Which orbitals give the best lower bound from a few operators: 6 electrons in 5 orbitals of hydrazoic acid with its N1–H bond stretched to 1.15 Å

Hydrazoic acid (HN₃, SMILES N=[N+]=[N-], with its heavy atoms numbered from the left), with its N1–H bond stretched from 1.00 to 1.15 Å. Bond lengths in Å: N1–N2 1.19; N2–N3 1.12. We keep 6 electrons in 5 localized RHF/cc-pVDZ orbitals, and freeze the other 16. Filled in the mean field: 1 = σ(N1–N2), 2 = π(N2–N3), 3 = π(N1–N2). Empty: 4 = π*(N1–N2–N3), 5 = σ*(N1–N2).

Let a_p and b_p remove an up and a down electron from orbital p, and E_pq = a_p†a_q + b_p†b_q. Then H = Σ h_pq E_pq + ½ Σ (pq|rs) (E_pq E_rs − δ_qr E_ps) is defined by these rounded integrals, with h_pq = h_qp and (pq|rs) = (qp|rs) = (rs|pq). Any others are set to zero. That can drop small repulsion integrals, apart from their mean field, which we add to h. With that and the rounding, this H is only a model of the active space. Energies are in millihartree.
h11 = −4118, h22 = −2654, h33 = −2798, h44 = −2431, h55 = −2477, h15 = 79, h23 = −307, h24 = 382, h34 = 40
(11|11) = 890, (11|22) = 422, (11|33) = 585, (11|44) = 532, (11|55) = 802, (22|22) = 582, (22|33) = 332, (22|44) = 514, (22|55) = 398, (33|33) = 565, (33|44) = 441, (33|55) = 599, (44|44) = 535, (44|55) = 524, (55|55) = 808
(12|12) = 17, (13|13) = 64, (14|14) = 29, (15|15) = 178, (23|23) = 30, (24|24) = 138, (25|25) = 11, (34|34) = 113, (35|35) = 35, (45|45) = 35
(11|15) = −33, (11|23) = 76, (11|24) = −141, (11|34) = 7, (22|15) = −84, (22|23) = 3, (22|24) = 28, (22|34) = −111, (33|15) = 64, (33|23) = 29, (33|24) = −79, (33|34) = 92, (44|15) = −56, (44|23) = 25, (44|24) = −36, (44|34) = −50, (55|15) = 24, (55|23) = 59, (55|24) = −132, (55|34) = 51
(12|13) = 24, (12|14) = −19, (12|25) = −13, (12|35) = −7, (12|45) = 20, (13|14) = −16, (13|25) = −17, (13|35) = 19, (13|45) = 41, (14|25) = 15, (14|35) = 21, (14|45) = −18, (15|23) = −29, (15|24) = 37, (15|34) = 102, (23|24) = −60, (23|34) = −12, (24|34) = −9, (25|35) = 6, (25|45) = −17, (35|45) = 6

E₀ is the lowest energy of this finite-basis H for 6 electrons with total spin 0. ⟨H⟩ is linear in the moments γ_pq = ⟨E_pq⟩ and Γ(pq|rs) = ⟨E_pq E_rs⟩ − δ_qr γ_ps, the spin-free one- and two-electron reduced density matrices (RDMs). As H is real, we can take the state to be real, with γ_pq = γ_qp and Γ(pq|rs) = Γ(rs|pq) = Γ(qp|sr). Minimizing ⟨H⟩ over all values of the moments that meet a chosen set of necessary conditions is a semidefinite program, and gives a lower bound (the variational 2-RDM method, or bootstrap).

Our operators are the excitations E_pq, the triplet excitations M_pq = √6 b_p†a_q, the singlet pairs S_pq = b_q a_p + b_p a_q, the triplet pairs T_pq = √6 a_q a_p, the hole pairs S† and T†, and c_p = √2 a_p and c†. The square roots only clear fractions. Averaging a state over all directions of its spin leaves γ and Γ unchanged, so we always do so, for trial states too. Then γ and Γ determine the averages of our operators' products. Normal ordering gives
⟨E_pq†E_rs⟩ = δ_pr γ_qs + Γ(qp|rs)
⟨S_pq†S_rs⟩ = Γ(pr|qs) + Γ(ps|qr)
For holes, add 2δ_pq w_rs + 2δ_rs w_pq − δ_ps w_rq − δ_rq w_ps to each Γ(pq|rs), where w = δ − γ.

The N-representability conditions that we impose are:
- Sum rules, two for the number of electrons and one for the total spin: Σ γ_pp = 6, Σ_r Γ(pq|rr) = 5γ_pq and Σ_r Γ(pr|rq) = −γ_pq.
- Box bounds: 0 ≤ γ_pp ≤ 2, 0 ≤ Γ(pp|qq) ≤ 4, and any other γ is within ±1 and Γ within ±2.
- ⟨A†A⟩ ≥ 0 for each single operator A above.
- The square O†O has ⟨O†O⟩ ≥ 0 for every real combination O of the operators in a chosen basis, so that their moment matrix ⟨A†B⟩ is positive semidefinite. It has a block for each type of operator, and the constant 1 counts as type E. Complete blocks give the P (S, T), Q (S†, T†) and G (E, M) conditions.

This H is small enough to diagonalize, so we do that first. To make a trial state, we take the main kets of the exact lowest state, and optimize and round their amplitudes. This trial state, which we don't normalize, gives an upper bound. In its kets, pq creates the singlet pair a_p†b_q† + a_q†b_p†, and pp creates a_p†b_p†.
ψ = 200|11 22 33⟩ − 25|11 33 44⟩ − 21|11 22 44⟩ − 10|22 33 55⟩ − 9|11 23 44⟩ − 6|15 22 34⟩ − 5|11 22 34⟩ − 3|11 22 55⟩ + 3|13 22 45⟩ − 2|11 24 33⟩ − 2|15 22 44⟩ − 2|22 33 44⟩ + 2|22 44 55⟩ + |12 33 45⟩ − |15 23 44⟩ − |15 24 33⟩
Its energy is U ≈ −12024.338, and its correlation energy, counted from its first ket, is 55. The orbitals hold 1.99, 1.97, 1.97, 0.07 and 0.01 electrons, each rounded separately. By the gap we mean U minus the lower bound, and by a gain or loss a rise or fall of the lower bound. We also solve with complete blocks beforehand, and use that bound and E₀ to judge our progress and decide when to stop.

We start with these operators in the basis:
Complete blocks: M, S, T†
The bound is then −12136.5.

A complete block is the same condition in any orbitals, but a few operators are not, and nor are the box bounds. We add up to 13 operators in these orbitals, and then start again in atom-centred orbitals that span the same space. To set that budget, we made a first run in each set of orbitals, not shown here. Each could go past 10 operators while its gap was still large, but had to stop once it had 22 or more. They added 13 and 14 respectively. We took the smallest number, but at least 10. At each step we look for single operators or small groups that would rule out the current minimizer, and shortlist them, mainly by cheap estimates that use ψ. We try each candidate by solving again, and keep the one that raises the bound most per operator. Those that we show or work through are picked afterwards: the winner, and a sample that favours large gains and violations. Choices are made before rounding, and ties or very near ties are broken arbitrarily. Gains, losses and computed bounds follow from the rounded gaps, so a very small gain or loss shows as zero. Moments, matrix entries, weights and other diagnostics are each rounded from unrounded values, so they can disagree in the last digits, or show as zero when small. Numbers are computed in floating point unless they are called proved. Proved bounds are rounded outwards, and the windows between them come from the printed numbers, as do percentages. By the minimizer we mean the optimal moments, taken near their analytic centre if they aren't unique.

Step 1. The gap is 112.2. We try 22 candidates, and show 9.
(a) The minimizer has Γ(15|34) = −0.69 (−0.14 in ψ; coefficient 204 in ⟨H⟩, counting every term with this moment). For A = E15, B = E34, C = E43 and D = E51,
⟨A†A⟩ = γ55 + Γ(15|51) = 0.08
⟨A†B⟩ = Γ(15|43) = −0.03, ⟨B†B⟩ = γ44 + Γ(34|43) = 0.15
⟨A†C⟩ = Γ(15|34) = −0.69, ⟨B†C⟩ = Γ(34|34) = −0.39, ⟨C†C⟩ = γ33 + Γ(34|43) = 1.76
⟨A†D⟩ = Γ(15|15) = −0.38, ⟨B†D⟩ = Γ(15|34) = −0.69, ⟨C†D⟩ = Γ(15|43) = −0.03, ⟨D†D⟩ = γ11 + Γ(15|51) = 1.90
So O = A + 0.9B + 0.5C + 0.4D has ⟨O†O⟩ = −1.0, against 0.39 in ψ.
Adding E15, E34, E43 and E51 gains 68.8.
(b) The minimizer has Γ(15|34) = −0.69 (−0.14 in ψ; coefficient 204 in ⟨H⟩), γ11 = 1.92, γ33 = 1.86, γ55 = 0.10, Γ(15|15) = −0.38, Γ(15|43) = −0.03, Γ(15|51) = −0.02 and Γ(34|43) = −0.10. For O = E15 + 0.4 E43 + 0.2 E51,
⟨O†O⟩ = [γ55 + Γ(15|51)] + 0.16[γ33 + Γ(34|43)] + 0.04[γ11 + Γ(15|51)] + 0.8Γ(15|34) + 0.4Γ(15|15) + 0.16Γ(15|43) = 0.08 + 0.28 + 0.08 − 0.55 − 0.15 + 0.00 = −0.26, against 0.26 in ψ.
Adding E15, E43 and E51 gains 45.2.
Gains from other candidates: E15, E34 and E43 → 45.1; S11† and S55† → 7.2; S15† and S34† → 1.3; S22† and S24† → 2.8; S22† and S33† → 3.1; S22†, S33† and S44† → 28.7; S33† and S34† → 8.8.
We keep E15, E34, E43 and E51.

The dual solution is a certificate: it writes ⟨H⟩ as the bound plus nonnegative terms, such as weighted squares. A term's slack is its value in ψ, so the slacks add up to the gap and show where the bound, or ψ, falls short. In a tight certificate, an operator's square can therefore have a large weight only if the operator nearly annihilates ψ. A certificate's split into squares isn't unique, so squares that we quote in different places can come from different splits.

Step 2. The gap is 43.4. We try 22 candidates, and show 8.
(a) The minimizer has γ44 = 0.24 (0.07 in ψ) and Γ(24|42) = −0.13 (−0.03 in ψ; coefficient 138 in ⟨H⟩). For A = S24† and B = S34†,
⟨A†A⟩ = 2 − γ22 − γ44 + Γ(22|44) + Γ(24|42) = 0
⟨A†B⟩ = −γ23 + Γ(23|44) + Γ(24|43) = −0.044, ⟨B†B⟩ = 2 − γ33 − γ44 + Γ(33|44) + Γ(34|43) = 0.04
So O = A + 0.6B has ⟨O†O⟩ = −0.038, against 0.0095 in ψ.
Adding S24† and S34† gains 1.8.
(b) The minimizer has Γ(15|24) = −0.24 (−0.03 in ψ; coefficient 74 in ⟨H⟩) and Γ(15|15) = −0.25 (−0.10 in ψ; coefficient 178 in ⟨H⟩). For A = E15, B = E24, C = E34 and D = E51,
⟨A†A⟩ = γ55 + Γ(15|51) = 0.053
⟨A†B⟩ = Γ(15|42) = −0.042, ⟨B†B⟩ = γ44 + Γ(24|42) = 0.115
⟨A†C⟩ = Γ(15|43) = 0.027, ⟨B†C⟩ = Γ(24|43) = −0.068, ⟨C†C⟩ = γ44 + Γ(34|43) = 0.15
⟨A†D⟩ = Γ(15|15) = −0.246, ⟨B†D⟩ = Γ(15|24) = −0.24, ⟨C†D⟩ = Γ(15|34) = −0.16, ⟨D†D⟩ = γ11 + Γ(15|51) = 1.96
So O = A + 0.9B + 0.4C + 0.3D has ⟨O†O⟩ = −0.072, against 0.12 in ψ.
Adding E24 gains 6.5.
Gains from other candidates: E11 and E33 → 10.8; E23, E24 and E42 → 12.2; E24 and E42 → 9.0; E44 → 2.8; S22†, S33† and S44† → 17.6; S33† and S44† → 1.7.
We keep E24, which moves an electron from π*(N1–N2–N3) to π(N2–N3). Since E24 puts an electron into the nearly full π(N2–N3), it nearly annihilates ψ, and its square averages to only 0.035 there. The new certificate has E24 in the square of E15 + 0.37 E34 + 0.19 E24 + 0.15 E51 + …, with weight 379, and its cross terms with E24 supply 21 of the coefficient 74 of Γ(15|24) in ⟨H⟩.

Step 3. The gap is 36.9. We try 22 candidates, and show 7.
Terms with most slack, taking at most one from each block: the square of M23 − 0.95 M32 − 0.6 M15 + 0.51 M33 + … with weight 28 has 7; the square of E15 + 0.37 E34 + 0.19 E24 + 0.15 E51 + … with weight 379 has 6.
(a) The minimizer has Γ(22|22) = 1.80 (1.96 in ψ), Γ(33|33) = 1.79 (1.96 in ψ), Γ(24|24) = −0.38 (−0.24 in ψ; coefficient 138 in ⟨H⟩), γ22 = 1.89, γ33 = 1.88, γ44 = 0.22, Γ(23|23) = −0.03, Γ(34|34) = −0.35 and Γ(44|44) = 0.21. For O = S22† + 0.9 S33† + 0.4 S44†,
⟨O†O⟩ = [4 − 4γ22 + 2Γ(22|22)] + 0.81[4 − 4γ33 + 2Γ(33|33)] + 0.16[4 − 4γ44 + 2Γ(44|44)] + 3.6Γ(23|23) + 1.6Γ(24|24) + 1.44Γ(34|34) = 0.04 + 0.05 + 0.57 − 0.11 − 0.61 − 0.50 = −0.56, against 0.13 in ψ.
Adding S22†, S33† and S44† gains 18.3.
(b) The minimizer has Γ(15|32) = 0.05 (0.00 in ψ; coefficient −58 in ⟨H⟩) and Γ(15|15) = −0.21 (−0.10 in ψ; coefficient 178 in ⟨H⟩). For A = E15, B = E23, C = E43 and D = E51,
⟨A†A⟩ = γ55 + Γ(15|51) = 0.0416
⟨A†B⟩ = Γ(15|32) = 0.0453, ⟨B†B⟩ = γ33 + Γ(23|32) = 0.177
⟨A†C⟩ = Γ(15|34) = −0.148, ⟨B†C⟩ = Γ(23|34) = 0.062, ⟨C†C⟩ = γ33 + Γ(34|43) = 1.79
⟨A†D⟩ = Γ(15|15) = −0.215, ⟨B†D⟩ = Γ(15|23) = −0.014, ⟨C†D⟩ = Γ(15|43) = 0.03, ⟨D†D⟩ = γ11 + Γ(15|51) = 1.96
So O = A − 0.3B + 0.1C + 0.1D has ⟨O†O⟩ = −0.0070, against 0.0085 in ψ.
Adding E23 gains 2.8.
Gains from other candidates: E22 and E33 → 9.0; E42 → 2.5; S22† and S44† → 6.7; S23† and S24† → 1.9; S33† and S34† → 4.9.
We keep S22†, S33† and S44†. To see why S22† and S44† go together, note that S22†|11 33 44⟩ = S44†|11 22 33⟩. These kets have amplitudes −25 and 200 in ψ, so they cancel in S22† + 0.12 S44†. Its square averages to 0.00025 in ψ, against 0.060 for S22† alone. The new certificate has S44† in the square of S22† + 0.46 S33† + 0.21 S44†, with weight 104, and its cross terms with S44† supply 88 of the coefficient 138 of Γ(24|24) in ⟨H⟩.

In tables, O combines the new operators, and perhaps some already in the basis, so that its square has a negative average at the minimizer.

Step 4. The gap is 18.64. We try 22 candidates, and show 8.
Terms with most slack: the square of E15 + 0.39 E34 + 0.22 E24 + 0.13 E51 + … with weight 448 has 3.6; the square of M35 − 0.71 M12 + 0.49 M25 − 0.47 M14 + … with weight 42 has 2.9; the square of T12† + 0.88 T14† + 0.61 T25† + 0.42 T13† + … with weight 28 has 0.7.
add | O | ⟨O†O⟩ | in ψ | gain
E11 | E15 + 0.6 E34 + 0.4 E24 + 0.15 E51 + 0.13 E43 + 0.04 E11 | −0.0041 | 0.013 | 0.32
E11, E33 | E15 − 0.5 E11 + 0.5 E33 + 0.1 E51 | −0.027 | 0.023 | 5.71
E11, E33, E42 | E15 + 0.7 E24 + 0.5 E33 − 0.4 E11 + 0.2 E42 + 0.15 E51 | −0.077 | 0.078 | 7.67
E22, E33 | E15 − 0.3 E22 + 0.3 E33 + 0.1 E43 + 0.1 E51 | −0.020 | 0.016 | 4.37
S11† | S22† + 0.9 S11† + 0.2 S44† | −0.073 | 0.025 | 1.64
S24† | S24† + 0.4 S22† | −0.024 | 0.0066 | 1.99
S34† | S34† + 0.8 S33† − 0.5 S22† | −0.048 | 0.0080 | 1.66
S55† | S22† + 0.5 S33† + 0.22 S44† + 0.02 S55† | −0.0018 | 0.0080 | 0.12
We keep E11 and E33.

Step 5. The gap is 12.93. We try 20 candidates, and show 8.
Slack in each block or other part of the certificate, leaving out any that rounds to zero: single operators 0.1, E 2.4, M 9.0, S 0.6, S† 0.2, T† 0.6.
The off-diagonal moments that lower the minimizer's energy most, relative to ψ, are Γ(15|15) = −0.16 (−0.10 in ψ; coefficient 178 in ⟨H⟩), Γ(15|24) = −0.14 (−0.03 in ψ; coefficient 74 in ⟨H⟩), γ24 = −0.029 (−0.020 in ψ; coefficient 764 in ⟨H⟩) and Γ(15|22) = 0.044 (0.012 in ψ; coefficient −168 in ⟨H⟩).
add | O | ⟨O†O⟩ | in ψ | gain
E14, E25, E35 | E35 + 0.9 E14 + 0.5 E25 | −0.014 | 0.0008 | 0.67
E35, E53 | E35 + 0.04 E53 | −0.0023 | 0.0021 | 0.16
E42 | E24 + 0.9 E15 + 0.2 E42 + 0.1 E51 | −0.043 | 0.013 | 1.96
S11† | S11† + S22† + 0.2 S44† | −0.061 | 0.026 | 0.92
S11†, S23†, S55† | S11† + 0.8 S22† − 0.5 S23† + 0.1 S44† + 0.1 S55† | −0.10 | 0.015 | 2.48
S11†, S55† | S11† + 0.7 S22† + 0.1 S44† + 0.1 S55† | −0.070 | 0.011 | 1.91
S15† | S22† − 0.6 S15† + 0.14 S44† | −0.0051 | 0.0055 | 0.26
S23† | S23† − 0.8 S22† − 0.15 S44† | −0.029 | 0.0005 | 1.05
We keep E42, which moves an electron from π(N2–N3) to π*(N1–N2–N3). Note that E24|11 33 44⟩ = E42|11 22 33⟩. These kets have amplitudes −25 and 200 in ψ, so they cancel in E24 + 0.12 E42. Its square averages to 0.0050 in ψ, against 0.035 for E24 alone. The new certificate has E42 in the square of E15 + 0.43 E24 + 0.17 E33 + 0.08 E42 + …, with weight 166, and its cross terms with E42 supply 25 of the coefficient 74 of Γ(15|24) in ⟨H⟩.

Steps 6 and 7, showing only what we keep:
step | gap | add | O | ⟨O†O⟩ | in ψ | gain
6 | 10.97 | S11† | S11† + S22† + 0.2 S44† | −0.076 | 0.026 | 1.33
7 | 9.64 | S23† | S23† − 0.8 S22† − 0.15 S44† | −0.024 | 0.0005 | 1.06

With 13 operators added, the bound is −12032.92 and the gap is 8.58.

The sum-of-squares certificate for the conditions that we chose, rounded to rational numbers and verified in exact arithmetic, proves E₀ ≥ −12032.92. These are some of its main squares:
weight | operator | slack
492 | E15 + 0.39 E34 + 0.18 E33 + 0.17 E24 + … | 1.1
144 | S22† − 0.45 S23† + 0.25 S33† + 0.18 S44† + … | 0.1
70 | M34 − 0.65 M33 + 0.38 M32 − 0.25 M11 + … | 0.4
Since E15 puts an electron into the nearly full σ(N1–N2), it nearly annihilates ψ, and its square averages to only 0.017 there.

With the trial state, we have proved −12032.92 ≤ E₀ ≤ −12024.33, a window of 8.59, or 16% of ψ's correlation energy. Our earlier diagonalization gave E₀ ≈ −12024.99, so the lower bound is off by 7.93 and the upper by 0.66.

Now take atom-centred orbitals. In terms of the first set of orbitals χ, they are:
1 = sp(N1→N2) ≈ 0.65χ1 + 0.76χ5
2 = sp(N2→N1) ≈ 0.76χ1 − 0.65χ5
3 = p(N2) ≈ 0.63χ2 + 0.41χ3 − 0.66χ4
4 = p(N3) ≈ 0.78χ2 − 0.25χ3 + 0.58χ4
5 = p(N1) ≈ −0.07χ2 + 0.88χ3 + 0.48χ4
The integrals are rounded afresh, so E₀ may change a little:
h11 = −3098, h22 = −3495, h33 = −3078, h44 = −2137, h55 = −2667, h12 = −802, h34 = −160, h35 = −164, h45 = 17
(11|11) = 993, (11|22) = 643, (11|33) = 474, (11|44) = 253, (11|55) = 726, (22|22) = 1024, (22|33) = 776, (22|44) = 355, (22|55) = 477, (33|33) = 783, (33|44) = 407, (33|55) = 388, (44|44) = 730, (44|55) = 226, (55|55) = 701
(12|12) = 19, (13|13) = 4, (15|15) = 77, (23|23) = 103, (24|24) = 3, (25|25) = 5, (34|34) = 7, (35|35) = 7, (45|45) = 2
(11|12) = 15, (11|34) = −16, (11|35) = 7, (11|45) = 12, (22|12) = 25, (22|34) = −27, (22|35) = 3, (33|12) = 4, (33|34) = −9, (33|35) = −12, (33|45) = −2, (44|35) = −13, (44|45) = 12, (55|12) = −6, (55|34) = −11, (55|45) = 12
(12|35) = 7, (12|45) = −2, (13|15) = 9, (13|23) = 6, (13|25) = 3, (15|23) = 26, (15|24) = −4, (15|25) = 6, (23|24) = −15, (23|25) = 11, (24|25) = −2, (34|35) = −2

As before, we first diagonalize H, solve with complete blocks, and make a trial state:
ψ = 100|22 34 55⟩ + 93|22 44 55⟩ + 90|12 34 55⟩ − 78|12 33 45⟩ + 77|12 44 55⟩ + 74|12 35 44⟩ − 69|22 33 45⟩ + 69|22 35 44⟩ − 67|11 33 45⟩ + 62|11 34 55⟩ + 59|11 35 44⟩ + 54|22 33 55⟩ + 51|11 44 55⟩ + 51|12 33 55⟩ + 38|11 33 55⟩ + 36|11 33 44⟩ + 35|12 33 44⟩ + 27|22 33 44⟩ + 5|15 23 44⟩ − 4|11 22 44⟩ − 4|33 44 55⟩ − 3|11 22 34⟩ + 3|14 23 55⟩ − 2|15 24 33⟩
Its energy is U ≈ −12019.486, and its correlation energy, counted from the determinant of its most occupied natural orbitals, is 57. The orbitals hold 0.87, 1.13, 1.19, 1.31 and 1.50 electrons.

With the same starting basis, the bound is −12128.9.

Step 1. The gap is 109.4. We try 23 candidates, and show 12.
Slack by part: single operators 12, M 68, S 9, T† 20.
(a) The minimizer has Γ(22|22) = 0.41 (0.59 in ψ) and Γ(22|55) = 1.86 (1.74 in ψ). For A = E22, B = E55 and C = E21,
⟨A†A⟩ = γ22 + Γ(22|22) = 1.52
⟨A†B⟩ = Γ(22|55) = 1.86, ⟨B†B⟩ = γ55 + Γ(55|55) = 2.24
⟨A†C⟩ = γ12 + Γ(12|22) = 1.45, ⟨B†C⟩ = Γ(12|55) = 1.33, ⟨C†C⟩ = γ11 + Γ(12|21) = 1.55
So O = A − 0.5B − 0.4C has ⟨O†O⟩ = −0.16, against 0.19 in ψ.
Adding E21, E22 and E55 gains 23.9.
(b) The minimizer has Γ(34|44) = 0.45 (0.52 in ψ; coefficient 0 in ⟨H⟩), γ44 = 1.344 (1.314 in ψ), Γ(44|44) = 0.69 (0.74 in ψ), γ33 = 1.23, γ34 = 0.64, Γ(33|44) = 1.48 and Γ(34|43) = −0.24. For O = S44† + 0.5 S34†,
⟨O†O⟩ = [4 − 4γ44 + 2Γ(44|44)] + 0.25[2 − γ33 − γ44 + Γ(33|44) + Γ(34|43)] + [2Γ(34|44) − 2γ34] = 0.00 + 0.17 − 0.38 = −0.21, against 0.004 in ψ.
Adding S34† and S44† gains 25.3.
(c) The minimizer has Γ(44|44) = 0.688 (0.74 in ψ), γ45 = −0.526, γ55 = 1.41, Γ(44|45) = −0.372, Γ(44|55) = 1.80 and Γ(45|54) = −0.48. For O = S44† − 0.4 S45†,
⟨O†O⟩ = [4 − 4γ44 + 2Γ(44|44)] + 0.16[2 − γ44 − γ55 + Γ(44|55) + Γ(45|54)] − 0.8[2Γ(44|45) − 2γ45] = 0.000 + 0.091 − 0.246 = −0.155, against 0.037 in ψ.
Adding S44† and S45† gains 17.2.
Gains from other candidates: E22 and E55 → 0.3; S12† and S22† → 5.5; S13† and S15† → 2.5; S33† and S35† → 1.0; S34†, S44† and S55† → 30.9; S34† and S55† → 10.1; S35† and S44† → 17.9; S44† and S55† → 2.4; S45† and S55† → 5.3.
We keep S34† and S44†. Note that S44†|12 33 55⟩ = −S34†|12 34 55⟩. These kets have amplitudes 51 and 90 in ψ, so they cancel in S44† + 0.57 S34†. Its square averages to 0.0004 in ψ, against 0.22 for S44† alone. The new certificate has S34† in the square of S44† + 0.49 S34†, with weight 193.

Step 2. The gap is 84.1. We try 11 candidates, and show 5.
Terms with most slack: the square of M13 + 0.84 M23 − 0.61 M25 − 0.6 M24 + … with weight 64 has 16; the square of T15† + 0.49 T25† + 0.31 T13† + 0.22 T23† + … with weight 113 has 12; the square of S22 − 0.89 S12 − 0.18 S35 + 0.18 S33 + … with weight 46 has 3.9.
(a) The minimizer has Γ(22|22) = 0.43 (0.59 in ψ) and Γ(22|55) = 1.82 (1.74 in ψ). For A = E22, B = E21 and C = E55,
⟨A†A⟩ = γ22 + Γ(22|22) = 1.53
⟨A†B⟩ = γ12 + Γ(12|22) = 1.47, ⟨B†B⟩ = γ11 + Γ(12|21) = 1.55
⟨A†C⟩ = Γ(22|55) = 1.82, ⟨B†C⟩ = Γ(12|55) = 1.33, ⟨C†C⟩ = γ55 + Γ(55|55) = 2.21
So O = A − 0.5B − 0.5C has ⟨O†O⟩ = −0.16, against 0.15 in ψ.
Adding E21, E22 and E55 gains 21.0.
(b) The minimizer has γ33 = 1.252 (1.19 in ψ), Γ(33|34) = 0.374 (0.42 in ψ; coefficient −18 in ⟨H⟩), Γ(34|43) = −0.31 (−0.17 in ψ; coefficient 7 in ⟨H⟩), γ34 = 0.632, γ44 = 1.33, Γ(33|33) = 0.674 and Γ(33|44) = 1.44. For O = S33† + 0.8 S34†,
⟨O†O⟩ = [4 − 4γ33 + 2Γ(33|33)] + 0.64[2 − γ33 − γ44 + Γ(33|44) + Γ(34|43)] + 1.6[2Γ(33|34) − 2γ34] = 0.340 + 0.351 − 0.826 = −0.135, against 0.006 in ψ.
Adding S33† gains 6.1.
Gains from other candidates: E22, E53 and E55 → 4.0; S45† → 3.2; S55† → 5.6.
We keep E21, E22 and E55.

Step 3. The gap is 63.1. We try 24 candidates, and show 11.
(a) The minimizer has Γ(22|33) = 1.12 (1.29 in ψ) and Γ(22|22) = 0.50 (0.59 in ψ). For A = E22, B = E21, C = E55 and D = E33,
⟨A†A⟩ = γ22 + Γ(22|22) = 1.595
⟨A†B⟩ = γ12 + Γ(12|22) = 1.474, ⟨B†B⟩ = γ11 + Γ(12|21) = 1.50
⟨A†C⟩ = Γ(22|55) = 1.775, ⟨B†C⟩ = Γ(12|55) = 1.405, ⟨C†C⟩ = γ55 + Γ(55|55) = 2.37
⟨A†D⟩ = Γ(22|33) = 1.12, ⟨B†D⟩ = Γ(12|33) = 1.19, ⟨C†D⟩ = Γ(33|55) = 1.67, ⟨D†D⟩ = γ33 + Γ(33|33) = 1.85
So O = A − 0.7B − 0.6C + 0.3D has ⟨O†O⟩ = −0.093, against 0.18 in ψ.
Adding E33 gains 11.4.
(b) The minimizer has Γ(44|44) = 0.66 (0.74 in ψ) and Γ(34|34) = 0.11 (0.17 in ψ; coefficient 7 in ⟨H⟩). For A = S44†, B = S45† and C = S33†,
⟨A†A⟩ = 4 − 4γ44 + 2Γ(44|44) = 0.16
⟨A†B⟩ = −2γ45 + 2Γ(44|45) = 0.37, ⟨B†B⟩ = 2 − γ44 − γ55 + Γ(44|55) + Γ(45|54) = 0.56
⟨A†C⟩ = 2Γ(34|34) = 0.22, ⟨B†C⟩ = 2Γ(34|35) = 0.47, ⟨C†C⟩ = 4 − 4γ33 + 2Γ(33|33) = 0.36
So O = A − B + 0.6C has ⟨O†O⟩ = −0.19, against 0.057 in ψ.
Adding S33† and S45† gains 7.1, and separately they gain 4.2 and 3.1.
Gains from other candidates: E11 and E12 → 31.4; E11, E12 and E33 → 45.9; E12 → 14.7; E45 → 1.2; E53 → 1.5; S33† → 4.2; S35† → 3.6; S45† → 3.1; S55† → 1.8.
We keep E11 and E12. The operator E12 − 1.1 E11 takes an electron from the antibonding combination of sp(N2→N1) and sp(N1→N2), φ2 − 1.1φ1 (where φ_p is orbital p), which holds only 0.013 electrons. So its square averages to only 0.046 in ψ, against 1.7 for E12 alone. The new certificate has E12 in the square of E22 − 0.67 E21 + 0.51 E12 − 0.44 E11 + …, with weight 297.

Step 4. The gap is 31.7. We try 17 candidates.
Off the diagonal, the energy is lowered most by Γ(11|45) = −0.59 (−0.49 in ψ; coefficient 24 in ⟨H⟩), Γ(15|32) = −0.36 (−0.32 in ψ; coefficient 52 in ⟨H⟩) and Γ(15|15) = −0.038 (−0.013 in ψ; coefficient 77 in ⟨H⟩).
As a check, we then solve for each operator not yet in block E, with these gains: the constant → 0.9; E13 → 0.0; E14 → 0.0; E15 → 0.0; E23 → 0.0; E24 → 0.0; E25 → 0.0; E31 → 0.0; E32 → 0.0; E33 → 14.5; E34 → 9.4; E35 → 1.7; E41 → 0.0; E42 → 0.0; E43 → 7.4; E44 → 11.8; E45 → 0.0; E51 → 0.0; E52 → 0.0; E53 → 7.0; E54 → 11.5.
And for each not yet in block S†: S11† → 0.0; S12† → 0.0; S13† → 0.0; S14† → 0.0; S15† → 0.0; S22† → 0.0; S23† → 0.0; S24† → 0.0; S25† → 0.0; S33† → 2.7; S35† → 2.2; S45† → 1.9; S55† → 2.5.
The best of these is also the best of our candidates. We keep E33, which counts the electrons in p(N2). The new certificate has E33 in the square of E22 − 0.81 E21 − 0.79 E11 + 0.16 E33 + …, with weight 229.

Steps 5 to 9, showing only what we keep:
step | gap | add | O | ⟨O†O⟩ | in ψ | gain
5 | 17.23 | S33† | S33† + 0.8 S34† | −0.094 | 0.0057 | 3.06
6 | 14.17 | S45† | S44† − 0.7 S45† | −0.052 | 0.0030 | 1.47
7 | 12.70 | E53 | E53 + 0.9 E33 − 0.8 E11 − 0.6 E21 − 0.3 E55 | −0.022 | 0.030 | 1.75
8 | 10.95 | E54 | E22 − 0.9 E55 − 0.58 E21 + 0.5 E53 − 0.4 E54 + 0.23 E12 | −0.016 | 0.027 | 1.20
9 | 9.75 | E35 | E22 − 0.76 E55 + 0.5 E12 − 0.4 E35 − 0.26 E21 | −0.010 | 0.016 | 1.09

With 13 operators added, the bound is −12028.15 and the gap is 8.66.

The sum-of-squares certificate for the conditions that we chose, rounded to rational numbers and verified in exact arithmetic, proves E₀ ≥ −12028.15. These are some of its main squares:
weight | operator | slack
219 | E22 − 0.81 E21 − 0.73 E11 + 0.62 E12 + … | 1.0
95 | M22 − 0.73 M21 + 0.37 M12 − 0.16 M35 + … | 0.5
45 | M11 − 0.65 M12 + 0.45 M44 + 0.45 M21 + … | 0.4
The operator E22 − 1.1 E21 takes an electron from the antibonding combination of sp(N2→N1) and sp(N1→N2), φ2 − 1.1φ1, which holds only 0.013 electrons. So its square averages to only 0.039 in ψ, against 1.7 for E22 alone.

With the trial state, we have proved −12028.15 ≤ E₀ ≤ −12019.48, a window of 8.67, or 15% of ψ's correlation energy. Our earlier diagonalization gave E₀ ≈ −12019.70, so the lower bound is off by 8.45 and the upper by 0.22.

Each set of orbitals has its own trial state, and complete blocks would leave them gaps of 2.085 and 1.657. So to compare them, we give how far each gap is above that:
operators added, at most | localized orbitals | atom-centred orbitals
0 | 110.1 | 107.7
3 | 110.1 | 82.4
5 | 34.8 | 61.4
8 | 16.55 | 15.57
10 | 10.84 | 11.04
13 | 6.49 | 7.00